Frustrated O(3) quantum rotors on the hyperkagome lattice

Each site of the infinite hyperkagome lattice (corner-sharing triangles in three dimensions) has a unit vector n with 3 components, whose squared angular momentum L² has levels l(l + 1). A site has 4 neighbours.
H = ½ Σ L_i² + 4 Σ_⟨ij⟩ n_i·n_j.
Bound the ground-state energy per site, e.

Bounds are rounded outwards (lower ones down, upper ones up). Gaps come from the printed bounds.

Write the coupling as −8n·γn, where the matrix γ has −1/4 on bonds. Since (Σ n)² ≥ 0 on each triangle, −1 ≤ γ ≤ 1/2, and dropping L² gives e ≥ −4. Next give each bond the share |γ_ij| of its ends' kinetic energy. Its ground state is rotation invariant, and there it is |γ_ij| times the pendulum L² − 16 cos θ, with cos θ = −n_i·n_j, which is tridiagonal on the zonal harmonics C_l, since cos θ C_l = ((l + 1)C_(l+1) + l C_(l−1))/(2l + 1). Its off-diagonal entries are negative, so putting any positive numbers in place of the C_l bounds it by the least ratio of a row's value to its C_l. Successive ratios C_l/C_(l−1) = 0.679, 0.469, 0.333, 0.247, 0.227, 1, 1, … give at least −10.87. The shares add up to ½ per site, so e ≥ −5.435.

Completing a square gives L_i² ≥ div F_i − F_i² for any tangent field F_i. For a matrix B = b(γ), let F_i be the part of (Bn)_i tangent to the sphere, and s = n_i·(Bn)_i. Then L_i² ≥ 2(B_ii − s) + s² − (Bn)_i², and s² − 2s ≥ −1. What is left of H is a quadratic form in unit vectors, which its extreme eigenvalue bounds, so
e ≥ tr b − 1/2 − ½ max(b² + 16γ),
with the trace taken per site and the maximum over −1 ≤ γ ≤ 1/2. Closed walks give tr γ² = 4/4² = 1/4, tr γ³ = −4/4³ = −1/16, tr γ⁴ = 28/4⁴, tr γ⁵ = −60/4⁵ and tr γ⁶ = 260/4⁶, while tr γ = 0.
b = 2.13 − 2.82γ has tr b = 2.13 and b² + 16γ = 4.5369 + 3.9868γ + 7.9524γ² ≤ 8.519, so e ≥ −2.630.
b = 2.68 − 3.47γ − 1.5γ² has tr b = 2.305 and b² + 16γ = 7.1824 − 2.5992γ + 4.0009γ² + 10.41γ³ + 2.25γ⁴ ≤ 8.325, so e ≥ −2.358.
b = 2.83 − 3.18γ − 2.26γ² − 1.17γ³ has tr b ≈ 2.33813 and b² + 16γ = 8.0089 − 1.9988γ − 2.6792γ² + 7.7514γ³ + 12.5488γ⁴ + 5.2884γ⁵ + 1.3689γ⁶ ≤ 8.28, so e ≥ −2.302.
The spherical model's b = √(8.192 − 16γ) has tr b ≥ 2.3513 by Gauss quadrature, so e ≥ −2.245.

From above, independent rotors with |ψ|² = exp(κ cos θ), about axes that sum to zero on each triangle, have ⟨cos θ⟩ = m(κ) = coth κ − 1/κ and energy ¼κm − 4m². At κ = 5.1, m = 0.8040 and e ≤ −1.560. Let |ψ|² be the distribution of the directions of Gaussian vectors, each component with covariance R = (8 + 0.48 − 16γ)^(−1/2). Their correlation ρ ≤ −0.31222 across bonds gives ⟨n_i·n_j⟩ = (8/(3π))ρ ₂F₁(½, ½; 5/2; ρ²) ≤ −0.26768. The kinetic energy is ⅛ of the Fisher information under rotations, which forgetting the lengths can't raise. So it is at most ¾(R_ii (R⁻¹)_ii − 1) ≤ 0.56892, and e ≤ 0.56892 − 8 × 0.26768 ≤ −1.572.

The table collects the lower bounds, by the degree of b. Gaps to −1.572 are relative to the best trial state's |e|, 1.572.
method | e ≥ | gap | seconds
single bonds | −5.435 | 246% | –
degree 1 | −2.630 | 67% | 0.006
degree 2 | −2.358 | 50% | 0.01
degree 3 | −2.302 | 46% | 0.02
degree 5 | −2.257 | 44% | 0.03
degree 8 | −2.245 | 43% | 0.1
square root | −2.245 | 43% | 0.09
So −2.245 ≤ e ≤ −1.572. Second-order perturbation theory gives −(2 × 16)/6 ≈ −5.333, below the proved floor.

With the coupling scaled, and the better lower bound's gap relative to the size of the upper bound:
factor | e ≥ (bonds) | e ≥ (square root) | e ≤ | state | gap
1/8 | −0.279 | −0.097 | −0.051 | Gaussian | 90%
1/4 | −0.855 | −0.307 | −0.179 | Gaussian | 72%
1/2 | −2.27 | −0.88 | −0.56 | Gaussian | 57%
2 | −12.26 | −5.36 | −4.38 | product | 22%
4 | −26.62 | −12.09 | −10.72 | product | 13%
16 | −117.00 | −55.75 | −53.06 | product | 5.1%